Can He₂H₂⁵⁺ as a piece of the square lattice hold together at any size?

Nuclei 1–4, of charges 2, 1, 1, 2, are fixed in the xy plane at (0,1), (1,0), (1,1) and (2,1), in units of a. An electron in ℝ³, at distances r₁, …, r₄ from them, has H = −½Δ − 2/r₁ − 1/r₂ − 1/r₃ − 2/r₄ in atomic units. Does its ground energy E(a), plus the nuclear repulsion, ever fall below He⁺'s −2? If the charges are multiplied by t, below which t* does some size fall under the scaled atom's −2t²?

Bounds are rounded outwards (lower ones down, upper ones up), with coefficients of −1/a² rounded up and sizes after "up to" rounded down. The gap comes from the printed bounds.

The point group C₂v makes the sites within {1,4} equivalent. The repulsion is u/a with u = 5/1 + 4/1.41 + 4/2, which with exact distances is between 9.82 and 9.83. So He₂H₂⁵⁺ can be bound only where B = a(−2 − E) exceeds u.

Large a. For any vector field F, ‖∇ψ + Fψ‖² ≥ 0 shows that E is above the least value of W = potential + ½div F − ½F². Take F radial, of size Z(1 − r²/(0.5a)²), within 0.5a of each nucleus Z, and zero elsewhere. There the other charges Z′, at distances xa, attract by at most Φ/a + Gr/a², with Φ = Σ Z′/x and G = Σ Z′/(x(x − 0.5)). So W ≥ −Z²/2 − Φ/a − Gr/a² + (Z²r²/2 − 2Zr)/(0.5a)². Minimizing over r leaves −Z²/2 − Φ/a − (2 + 0.25G/Z)²/(0.5a²). Outside, W is harmonic, and it jumps up on leaving a sphere, so it is no lower. With exact distances and Φ and G rounded up, E is above the least of these:
site 1: Φ = 1/1 + 1/1.41 + 2/2 ≈ 2.71 and G = 1/(1×0.5) + 1/(1.41×0.914) + 2/(2×1.5) ≈ 3.45, giving −2 − 2.71/a − 11.9/a²;
site 2: Φ = 1/1 + 4/1.41 ≈ 3.83 and G = 1/(1×0.5) + 4/(1.41×0.914) ≈ 5.1, giving −0.5 − 3.83/a − 21.5/a²;
site 3: Φ = 5/1 ≈ 5 and G = 5/(1×0.5) ≈ 10, giving −0.5 − 5/a − 40.5/a².

Small a. E rises with a (Lieb–Simon) from the united atom's −18, so B ≤ u up to a = 9.82/16 ≥ 0.61. Birman–Schwinger floors carry that on. They keep 3 shells of Sturmians a site, and overstate the attraction by giving all later shells the next one's strength, 1/4:
E(0.61) ≥ −7.36 covers a ≤ 9.82/5.36, so up to 1.8.
E(1.8) ≥ −4.57 covers a ≤ 9.82/2.57, so up to 3.8.
E(3.8) ≥ −4.51 covers a ≤ 9.82/2.51, so up to 3.9.
From 3.9 on, the large-a formula gives B ≤ 9.6 ≤ 9.82. So no size of this He₂H₂⁵⁺ is bound. With 1 and 2 shells the steps only get to 1.6 and 2.7. It takes 3 steps with 3 shells (40 ms) and 2 steps with 4 shells (40 ms).

Charges times t, at size a/t, have t² times the energy and t³ times the repulsion, so t* = sup B/u. (Below it the cluster beats one atom and bare nuclei, though it may still break up in other ways.) The floors below use 13 shells, or where starred Neumann bracketing with a sphere around each nucleus. Between rows E rises, and a²E lies above its chord, being a minimum of functions linear in a. That gives a ceiling on B throughout the stretch from the row before. The last column, from Gaussians, is uncertified.
a | E ≥ | B ≤ | B ≤, throughout | B ≈
0.25 | −11.52 | 2.38 | 2.88 | 2.38
0.5 | −8.164 | 3.09 | 3.09 | 3.08
0.75 | −6.400 | 3.30 | 3.31 | 3.30
1 | −5.317 | 3.32 | 3.35 | 3.31
1.25 | −4.592 | 3.24 | 3.32 | 3.23
1.5 | −4.083 | 3.13 | 3.24 | 3.11
2 | −3.466 | 2.94 | 3.13 | 2.88
2.5 | −3.153 | 2.89 | 2.97 | 2.77
3 | −2.976 | 2.93 | 2.96 | 2.73
4 | −2.789 | 3.16 | 3.22 | 2.72
5 | −2.701 | 3.51 | 3.52 | 2.71
6 | −2.658 | 3.95 | 3.95 | 2.71
7.5 | −2.512* | 3.84 | 4.07 | 2.71
10 | −2.359* | 3.59 | 4.08 | 2.71
Beyond 10, the large-a formula gives B ≤ 3.9. At a = 1 a Sturmian trial function has E ≤ −5.305, so B reaches 3.3. The ceiling 4.08 comes from 7.5 ≤ a ≤ 10, where B is really about 2.71, so most of the slack there is in the floors. So 3.3/9.83 ≤ t* ≤ 4.08/9.82, or t* is in [0.335, 0.416], a gap of 24% of the lower end.